Ising model on the strained honeycomb lattice, with J₁, J₂, J₃, J₄ and J₅

The infinite strained honeycomb lattice has sites (0,0), (0,2), repeated with periods (1,3) and (−1,3), with metric R² = 4x² + y². Each site has a spin σ = ±1, and H = Σ J σᵢσⱼ, counting each pair once, with couplings labelled by symmetry class.

class | R² | example | pairs per site
1 | 4 | (0,0) to (0,2) | 1/2
2 | 5 | (1,−1) to (0,0) | 1
3 | 13 | (0,0) to (1,3) | 2
4 | 16 | (0,0) to (2,0) | 1
5 | 20 | (0,0) to (2,2) | 1

Bound the ground-state energy per site, E₀, for (J₁, J₂, J₃, J₄, J₅) = (4, 3, 1, 1, 1), (3, 2, 1, 1, 1), (−5, 4, 1, 1, 1), (−3, 1, 1, 1, 3) and (3, 2, 1, 1, −2).

With spatial averages C = ⟨σᵢσⱼ⟩, the energy per site is E = (1/2)J₁C₁ + J₂C₂ + 2J₃C₃ + J₄C₄ + J₅C₅. An inequality that holds in every state of a small cluster can be averaged over all the cluster's symmetry images. That makes it a linear constraint on these moments in any configuration, periodic or not. Below, a, b, c, … are the values on a cluster's sites, in order, and brackets give the classes of their pairs. Each step adds a constraint that the last optimum violates, and minimizes E again. The steps were picked from a wider search, with the final certificate known.

For (4, 3, 1, 1, 1), E = 2C₁ + 3C₂ + 2C₃ + C₄ + C₅. Term by term, E ≥ −9 at the moments (C₁, C₂, C₃, C₄, C₅) = (−1, −1, −1, −1, −1).
On the triangle a (1,−1), b (0,0), c (0,2) [bc in class 1; ab in 2; ac in 3], ⟨(a+b+c)²⟩ = 3 + 2C₁ + 2C₂ + 2C₃ ≥ 1, as the sum is odd, so L₁ = 1 + C₁ + C₂ + C₃ ≥ 0. It was −2 at the last optimum; now linear programming gives E ≥ −5 at (−1, −1, 1, −1, −1).
On the triangle a (1,−1), b (0,0), c (2,0) [ab, ac in 2; bc in 4], (a+b+c)² ≥ 1 gives L₂ = 1 + 2C₂ + C₄ ≥ 0. It was −2; now E ≥ −4 at (−1, 0, 0, −1, −1).
On (0,0), (2,0), (0,2) [ac in 1; ab in 4; bc in 5], (a+b+c)² ≥ 1 gives L₃ = 1 + C₁ + C₄ + C₅ ≥ 0. It was −2; now E ≥ −11/3 at (1/3, −1/3, −1, −1/3, −1).
On (1,−1), (0,0), (2,2) [ab in 2; ac in 3; bc in 5], (a+b+c)² ≥ 1 gives L₄ = 1 + C₂ + C₃ + C₅ ≥ 0. It was −4/3; now E ≥ −3 at (−1, −1, 1, 1, −1).
The certificate is E + 3 = (3/2)L₁ + (1/2)L₂ + (1/2)L₃ + (1/2)L₄, in which no term is negative. From above, a search of periodic cells suggests σ = −1 only where y ≡ 2 mod 3 (2-site cell). Per cell 1 of 1, 2 of 2, 0 of 4, 0 of 2 and 2 of 2 pairs are antiparallel, which matches the optimum, so E₀ = −3.
Relative to the ordering energy (a uniformly random configuration’s energy minus this one’s), 3, the gap went 200%, 67%, 33%, 22%, 0, and dropping one constraint reopens it to 67% (L₁), 33% (L₂), 33% (L₃) or 22% (L₄). For general couplings the multipliers are (J₁ + J₂ − 2J₃ − 2J₄)/2 on L₁, (J₂ − 2J₃)/2 on L₂, (2J₃ + 2J₄ − J₂)/2 on L₃, (6J₃ + 2J₄ − J₁ − J₂)/2 on L₄ and (J₁ + 2J₂ − 8J₃ − 4J₄ + 2J₅)/2 on (1 + C₅). Varying J₄ alone, the proof holds for 1/2 ≤ J₄ ≤ 1.

For (3, 2, 1, 1, 1), E = (3/2)C₁ + 2C₂ + 2C₃ + C₄ + C₅. With L₁ to L₄, E ≥ −3 at (0, 0, −1, −1, 0).
On (0,0), (2,0), (1,3) [ac, bc in 3; ab in 4], (a+b+c)² ≥ 1 gives L₅ = 1 + 2C₃ + C₄ ≥ 0. It was −2; now E ≥ −5/2 at (−1/3, −1/3, −1/3, −1/3, −1/3).
On a (1,−1), b (0,0), c (2,0), d (0,2), e (2,2) [bd, ce in 1; ab, ac in 2; ad, ae in 3; bc, de in 4; be, cd in 5], ⟨(a+b+c+d+e)²⟩ = 5 + 4C₁ + 4C₂ + 4C₃ + 4C₄ + 4C₅ ≥ 1, so L₆ = 1 + C₁ + C₂ + C₃ + C₄ + C₅ ≥ 0. It was −2/3; now E ≥ −2 at (0, −1/2, −1/2, 0, 0).
The certificate is E + 2 = (3/4)L₁ + (1/8)L₂ + (1/4)L₄ + (1/8)L₅ + (3/4)L₆. Take σ = −1 only where 3x + 5y ≡ 0, 4, 6, 10 mod 24 (8-site cell). Per cell 2 of 4, 6 of 8, 12 of 16, 4 of 8 and 4 of 8 pairs are antiparallel, which matches the optimum, so E₀ = −2.
Relative to the ordering energy, 2, the gap went 50%, 25%, 0, and dropping one constraint reopens it to 75% (L₁), 8.3% (L₂), 25% (L₄), 8.3% (L₅) or 25% (L₆). As C₄ = −(1/2)L₁ + (1/4)L₂ − (1/2)L₄ + (1/4)L₅ + (1/2)L₆, any configuration within ε of E₀ has −2ε ≤ C₄ ≤ 2ε.

For (−5, 4, 1, 1, 1), E = −(5/2)C₁ + 4C₂ + 2C₃ + C₄ + C₅. With L₁ to L₆, E ≥ −13/2 at (1, −1, −1, 1, 1).
The certificate is E + 13/2 = L₂ + L₄ + (5/2)(1 − C₁) + (1 + C₂) + (1 + C₃). Take σ = −1 only where x ≡ 0 mod 2 (4-site cell). Per cell 0 of 2, 4 of 4, 8 of 8, 0 of 4 and 0 of 4 pairs are antiparallel, which matches the optimum, so E₀ = −13/2.
Relative to the ordering energy, 13/2, dropping one constraint reopens the gap to 15% (L₂) or 31% (L₄). The simpler choice of σ = −1 only where y ≡ 2 mod 3 (2-site cell) has moments (−1, −1, 1, 1, −1), so the certificate's nonzero terms are 1 − C₁ = 2 and 1 + C₃ = 2, and it lies (5/2)·2 + 2 = 7 above the lower bound.

For (−3, 1, 1, 1, 3), E = −(3/2)C₁ + C₂ + 2C₃ + C₄ + 3C₅. With L₁ to L₆, E ≥ −11/2 at (1, 0, 0, −1, −1).
The certificate is E + 11/2 = (1/4)L₂ + (1/2)L₄ + (3/4)L₅ + (3/2)(1 − C₁) + (5/2)(1 + C₅). Take σ = −1 only where 3x − y ≡ 0, 10 mod 12 (4-site cell). Per cell 0 of 2, 2 of 4, 4 of 8, 4 of 4 and 4 of 4 pairs are antiparallel, which matches the optimum, so E₀ = −11/2.
Relative to the ordering energy, 11/2, dropping one constraint reopens the gap to 18% (L₄) or 18% (L₅). Dropping just L₂ costs nothing. For general couplings the multipliers are (J₂ − 2J₃ + 2J₄)/4 on L₂, (J₂ + 2J₃ − 2J₄)/2 on L₄, (2J₃ + 2J₄ − J₂)/4 on L₅, −J₁/2 on (1 − C₁) and (2J₄ + 2J₅ − J₂ − 2J₃)/2 on (1 + C₅). Varying J₄ alone, the proof holds for 1/2 ≤ J₄ ≤ 3/2.

For (3, 2, 1, 1, −2), E = (3/2)C₁ + 2C₂ + 2C₃ + C₄ − 2C₅. With L₁ to L₆, E ≥ −9/2 at (−1, 0, 0, −1, 1).
The certificate is E + 9/2 = (3/2)L₁ + (1/4)L₂ + (1/4)L₅ + (1/2)(1 + C₄) + 2(1 − C₅). Take σ = −1 only where x + y ≡ 0 mod 4 (4-site cell). Per cell 2 of 2, 2 of 4, 4 of 8, 4 of 4 and 0 of 4 pairs are antiparallel, which matches the optimum, so E₀ = −9/2.
Relative to the ordering energy, 9/2, dropping one constraint reopens the gap to 44% (L₁), 11% (L₂) or 11% (L₅). As C₂ = (1/2)L₂ − (1/2)(1 + C₄), any configuration within ε of E₀ has −ε ≤ C₂ ≤ 2ε.

The searches whose results were kept took under 0.01 s, with candidate clusters and inequalities already listed.